Is there a bond in the 5gπg state of Be₂⁷⁺?

An electron in ℝ³ has H = −½Δ − 4/r_A − 4/r_B in atomic units, with A and B fixed R apart. In ξ = (r_A+r_B)/R and η = (r_B−r_A)/R, the level that becomes 5g in the united atom, 5gπg, has axial angular momentum m = 1, no node in ξ and 3 nodes in η. With its energy E(R), does W = E + 16/R have a well, or dip under its limit at infinite R?

Bounds are rounded outwards (lower ones down, upper ones up), with distances after "good to" rounded up. The percentage and the limit on t come from the printed numbers, and are rounded down.

At large R, 5gπg becomes the antisymmetric pair of n = 3 parabolic states with n₁ = 0, n₂ = 1, at −8/9. There W ≈ −8/9 + 12/R − 9/(2R²) + 9/(4R³) (uncertified), which repels at long range through the charges 4 and 3 of the fragments.

With E = −2p²/R², 2r_Ar_B(H−E) is the sum of X = −∂(ξ²−1)∂ + 1/(ξ²−1) + p²(ξ²−1) − 8Rξ on ξ > 1 and Y = −∂(1−η²)∂ + 1/(1−η²) + p²(1−η²) on |η| < 1. X's lowest eigenvalue α and Y's fourth β grow with p and cancel at the level, so 5gπg lies above a trial energy exactly when α + β > 0 there. On Laguerre and Legendre series, X and Y are diagonal plus a sum of squares. Dropping the squares beyond a cut gives exact floors under α and β, and zeroing the coefficients beyond it gives ceilings. At R = 34, cuts at N Laguerre and L Legendre terms of the right parity give:
N | L | W ≥ | W ≤ | above −8/9?
2 | 4 | −2.530 | −0.270 | undecided
2 | 5 | −1.166 | −0.392 | undecided
2 | 6 | −0.783 | −0.477 | yes
2 | 7 | −0.659 | −0.521 | yes
2 | 8 | −0.559 | −0.536 | yes
2 | 9 | −0.543 | −0.539 | yes

By the virial theorem the product RE falls as R grows, with slope −⟨−½Δ⟩. So a floor under E at R keeps W ≥ −8/9 inwards as far as (RE + 16)/(−8/9). From R = 60:
E(60) ≥ −0.957, so RW ≥ 60×(−0.957) + 16 = −41.42, good to 47.
E(47) ≥ −0.977, so RW ≥ 47×(−0.977) + 16 = −29.919, good to 34.
E(34) ≥ −1.02, so RW ≥ 34×(−1.02) + 16 = −18.68, good to 22.
E(22) ≥ −1.08, so RW ≥ 22×(−1.08) + 16 = −7.76, good to 9.
E(9) ≥ −1.38, so RW ≥ 9×(−1.38) + 16 = 3.58, which isn't negative.
These 5 steps (30 ms) prove W ≥ −8/9 for all R ≤ 60. They exclude neither a well above −8/9 nor one beyond 60. The 12/R alone would allow steps of 12/(8/9) ≈ 13.5; the first is 13, and the shortest but the last 12.

At R = 34, E ≤ −1.0103 lies at least 0.121 under −8/9, which is at least 25.7% of the repulsion 16/34. Multiplying both charges by t and dividing R by t multiplies E by t² and the repulsion by t³, so 5gπg would dip under its limit for t < 0.257.